E⊗e Jahn–Teller model with spin–orbit splitting: which of two sectors lies lower

A doublet (σz = ±1, σ₊ = σ₋† = |↑⟩⟨↓|) couples to the two circular components a and b of an untruncated vibration. In units of a's quantum,
H = a†a + b†b + 1.5σz + (aσ₊ + a†σ₋) + (b†σ₊ + bσ₋).
E₁ is the lowest energy among the states that H connects to |0,0,↓⟩ (no quanta in a, none in b), and E₂ the same for |0,0,↑⟩. Enclose E₂ − E₁.

Bounds are rounded outwards (lower ones down, upper ones up), and pivots are rounded down. Gaps come from the printed numbers.

First sector. aσ₊ annihilates |0,0,↓⟩, and b†σ₊ and a†σ₋ alternately generate |0,0,↓⟩, |0,1,↑⟩, |1,1,↓⟩, |1,2,↑⟩, |2,2,↓⟩, …. In this chain d(n) = ⟨n|H|n⟩ and β(n) = ⟨n−1|H|n⟩², counting sites from 0.
|j,j,↓⟩: d(2j) = j + j − 1.5 = 2j − 1.5, β(2j) = j.
|j,j+1,↑⟩: d(2j+1) = j + (j+1) + 1.5 = 2j + 2.5, β(2j+1) = j+1.
Thus d = −1.5, 2.5, 0.5, 4.5, 2.5, 6.5, 4.5, 8.5, … and β = 0, 1, 1, 2, 2, 3, 3, 4, ….

Second sector. bσ₋ annihilates |0,0,↑⟩, and a†σ₋ and b†σ₊ alternately generate |0,0,↑⟩, |1,0,↓⟩, |1,1,↑⟩, |2,1,↓⟩, |2,2,↑⟩, ….
|j,j,↑⟩: d(2j) = j + j + 1.5 = 2j + 1.5, β(2j) = j.
|j+1,j,↓⟩: d(2j+1) = (j+1) + j − 1.5 = 2j − 0.5, β(2j+1) = j+1.
Thus d = 1.5, −0.5, 3.5, 1.5, 5.5, 3.5, 7.5, 5.5, … and β = 0, 1, 1, 2, 2, 3, 3, 4, ….

In the first sector, ψ = (50, −13, 7, −2) has Σψ² = 2722 and Σdψ² = −3750 + 422.5 + 24.5 + 18 = −3285, and the links subtract 2(650√1 + 91√1 + 14√2) ≥ 1521.5, so ⟨H⟩ ≤ (−3285 − 1521.5)/2722 ≤ −1.765. For any weight q > 0, a link can lower the energy by at most qψ(n)² + (β/q)ψ(n−1)², by a completed square. So H ≥ diag R, with R(n) = d(n) − q(n) − β(n+1)/q(n+1) and q(0) = 0. In the second sector, q(2j) = 1.6j and q(2j+1) = j+1 give
R(2j) = 2j + 1.5 − 1.6j − 1 = 0.4j + 0.5,
R(2j+1) = 2j − 0.5 − (j+1) − 0.625 = j − 2.125.
Beyond site 4, R(n) ≥ R(5) = −0.125 ≥ x = −1.145, so there the pivots of H − x, eliminated inwards by p(n) = d(n) − x − β(n+1)/p(n+1), are at least q(n). From q(5) = 3, rounding down:
p(4): 6.645 − 3/3 → 5.645
p(3): 2.645 − 2/5.645 → 2.29
p(2): 4.645 − 2/2.29 → 3.771
p(1): 0.645 − 1/3.771 → 0.379
p(0): 2.645 − 1/0.379 → 0.006
All are positive, so E₂ ≥ −1.145 > −1.765 ≥ E₁.

Conversely, for E₂, ψ = (19, −50, 13, −8, 2) has Σψ² = 3098 and Σdψ² = 541.5 − 1250 + 591.5 + 96 + 22 = 1, and the links subtract 2(950√1 + 650√1 + 104√2 + 16√2) ≥ 3539.4, so ⟨H⟩ ≤ (1 − 3539.4)/3098 ≤ −1.142. For E₁, q(2j) = 1.6j and q(2j+1) = 1.6(j+1) give
R(2j) = 2j − 1.5 − 1.6j − 0.625 = 0.4j − 2.125,
R(2j+1) = 2j + 2.5 − 1.6(j+1) − 0.625 = 0.4j + 0.275.
Beyond site 3, R(n) ≥ R(4) = −1.325 ≥ x = −1.769, and from q(4) = 3.2:
p(3): 6.269 − 2/3.2 → 5.644
p(2): 2.269 − 2/5.644 → 1.914
p(1): 4.269 − 1/1.914 → 3.746
p(0): 0.269 − 1/3.746 → 0.002
Hence 0.62 ≤ E₂ − E₁ ≤ −1.142 + 1.769 = 0.627.

With more digits, and the two gaps' sum relative to the splitting of about 0.624:
last site kept | E₁ | E₂ | both gaps/splitting | decided | time
1 | [−1.775, −1.736] | [−1.47, −0.91] | 0.96 | yes | 5 ms
2 | [−1.773, −1.761] | [−1.152, −1.101] | 0.10 | yes | 5 ms
3 | [−1.76708, −1.76645] | [−1.151, −1.137] | 0.023 | yes | 6 ms
4 | [−1.766994, −1.766908] | [−1.1436, −1.1424] | 0.0021 | yes | 5 ms
6 | [−1.76695774, −1.76695735] | [−1.1431660, −1.1431569] | 1.5e-5 | yes | 7 ms
So 0.6237913 ≤ E₂ − E₁ ≤ 0.6238009 from the last row, against 1 without the coupling. The last row's upper states have ⟨a†a⟩ ≈ 0.0191, ⟨b†b⟩ ≈ 0.0854 and ⟨σz⟩ ≈ −0.867, against ⟨a†a⟩ ≈ 0.908, ⟨b†b⟩ ≈ 0.0805 and ⟨σz⟩ ≈ −0.654 (uncertified).

With the couplings scaled by λ:
λ | E₂ − E₁
0.25 | [0.969, 0.970]
0.5 | [0.885, 0.886]
0.75 | [0.764, 0.765]
1 | [0.623, 0.624]
1.25 | [0.478, 0.479]
1.5 | [0.342, 0.343]
2 | [0.136, 0.137]